Two-sided bounds on the ionization energies of HBSe

HBSe is linear, in the order H–B–Se along z. It has B–H = 1.19 Å and B–Se = 1.74 Å. Ĥ is the Coulomb Hamiltonian of 10 electrons (30 more are frozen) in 9 orbitals: 8σ² 9σ² 10σ² 4π⁴ of Hartree–Fock (RHF) in cc-pVDZ, and the 4 virtual combinations closest to the STO-3G space. Its rounded integrals define a finite-basis problem, not the continuum one. Energies are in eV, with totals counted from E(RHF) = −2425.086 Eh. The Fock levels are 8σ −25.05 (73% on Se), 9σ −17.87 (48% on B), 10σ −13.42 (69% on Se), 4π −10.13 (77% on Se), 5π 4.84 (78% on B), 11σ 10.35 (49% on B) and 12σ 20.56 (52% on B). Percentages are uncertified weights of orbitals on atoms and, below, of vectors in excitations i → a of the RHF determinant (only the largest are listed).

ψ is the lowest of 1436 ¹A₁ states (in C₂v). Bound the vertical ionization energies I₁ ≤ I₂ ≤ …, counted within each symmetry, to ²B₂ and ²A₁ states of HBSe⁺ in the same orbitals, with trial spaces of up to n + 1 holes and n particles (1h, 2h1p, …) and sharp floors under higher levels. Bounds are rounded outwards. Widths are taken from the printed bounds; other table entries, intermediate steps and diagnostics use unrounded values.

As exceptions, the intervals for I + ε and comparisons between bounds come from the printed numbers. In the tables, the Ritz value θ₁ is an upper bound, and so is rounded up.

A converged Temple bound fixes ψ's energy at −2.1971. Counted from there, Ritz values θ_j are upper bounds on I_j. Let W be the Gram matrix of their residuals, with W₁₁ = σ₁². Let β_m be level m + 1, rounded down after an untimed diagonalization and proved by a Cholesky factorization, so that I_(m+1) ≥ β_m. If θ_m < β_m, the eigenvalues of the m×m matrix θ_j δ_jk − W_jk/√((β_m − θ_j)(β_m − θ_k)) are lower bounds on I₁ to I_m (Lehmann; Temple for m = 1).

²B₂ has 2200 states, beginning with 94% 4π hole, 90% 4π² → 5π, 91% 4π² → 5π and 89% 4π² → 5π, and β₁ = 16.58, β₂ = 17.44 and β₃ = 18.24. The bare 4π hole has θ = 10.126 + 2.197, and 11% of its variance is from 2h1p terms; its largest part is 13% 4π³ → 5π². At 4h3p, θ₁ = 10.434, θ₂ = 16.656, W₁₁ = 2.909, W₂₂ = 4.464 and |W₁₂| = 0.6642. Temple gives I₁ ≥ 10.434 − 2.909/(16.58 − 10.434) ≈ 9.96. For m = 2 the diagonal is 10.434 − 2.909/7.006 = 10.02 and 16.656 − 4.464/0.784 = 10.96, and the coupling 0.6642/√(7.006×0.784) = 0.283, so I₁ ≥ 9.94 and I₂ ≥ 11.03.
space | size | ms | θ₁ | σ₁ | I₁ ≥ (m = 1) | I₁ ≥ (m = 2) | I₁ ≥ (m = 3) | I₂ without β₁
1h | 1 | 3 | 12.33 | 8.39 | −4.23 | – | – | –
2h1p | 26 | 8 | 11.96 | 7.56 | −0.42 | – | – | ≤ 18.81
3h2p | 200 | 9 | 10.54 | 2.82 | 9.21 | −298 | −290 | [9.41, 17.34]
4h3p | 725 | 35 | 10.44 | 1.71 | 9.96 | 9.94 | 10.05 | [11.80, 16.66]
5h4p | 1475 | 250 | 10.397 | 0.586 | 10.340 | 10.347 | 10.352 | [16.28, 16.60]
6h5p | 2000 | 600 | 10.3929 | 0.161 | 10.3886 | 10.3891 | 10.3895 | [16.554, 16.585]
At 5h4p, m = 3 is 1.3 times as tight as Temple. At 3h2p, m = 2 is 230 times looser than Temple.

²A₁ has 2308 states, beginning with 90% 10σ hole, 74% 9σ hole, 71% 10σ 4π → 5π and 79% 10σ 4π → 5π, and β₁ = 15.93, β₂ = 18.65 and β₃ = 19.22. The bare 10σ hole has θ = 13.419 + 2.197, and 28% of its variance is from 2h1p terms; its largest part is 21% 10σ 4π² → 5π². At 3h2p, Temple gives I₁ ≥ 13.349 − 3.471²/(15.93 − 13.349) ≈ 8.68.
space | size | ms | θ₁ | σ₁ | I₁ ≥ (m = 1) | I₁ ≥ (m = 2) | I₁ ≥ (m = 3) | I₂ without β₁
1h | 3 | 11 | 15.62 | 9.13 | −251 | – | – | ≤ 20.07
2h1p | 37 | 9 | 14.73 | 7.23 | −28.77 | −50.35 | – | [1.54, 17.73]
3h2p | 229 | 11 | 13.35 | 3.47 | 8.68 | 10.44 | – | [11.13, 16.28]
4h3p | 767 | 47 | 13.19 | 1.91 | 11.85 | 12.34 | 9.32 | [13.55, 16.06]
5h4p | 1541 | 300 | 13.132 | 0.749 | 12.931 | 13.029 | 13.039 | [15.80, 15.94]
6h5p | 2079 | 740 | 13.1259 | 0.239 | 13.1055 | 13.1155 | 13.1164 | [15.890, 15.934]
At 5h4p, m = 3 is 2.2 times as tight as Temple. At 4h3p, m = 3 is 2.9 times looser than Temple.

The best bounds, including those from β, compare with Koopmans' theorem (ε is the Fock level, as rounded) as follows, for the distinct tabulated levels enclosed to within 2 eV:
state | largest part | I | width/I | Koopmans' −ε | I + ε
1 ²B₂ | 94% 4π hole | [10.3895, 10.3929] | 0.033% | 10.13 | [0.2595, 0.2629]
1 ²A₁ | 90% 10σ hole | [13.1164, 13.1259] | 0.072% | 13.42 | [−0.3036, −0.2941]
2 ²A₁ | 74% 9σ hole | [15.93, 15.934] | 0.025% | 17.87 | [−1.940, −1.936]
2 ²B₂ | 90% 4π² → 5π | [16.58, 16.585] | 0.030% | – | –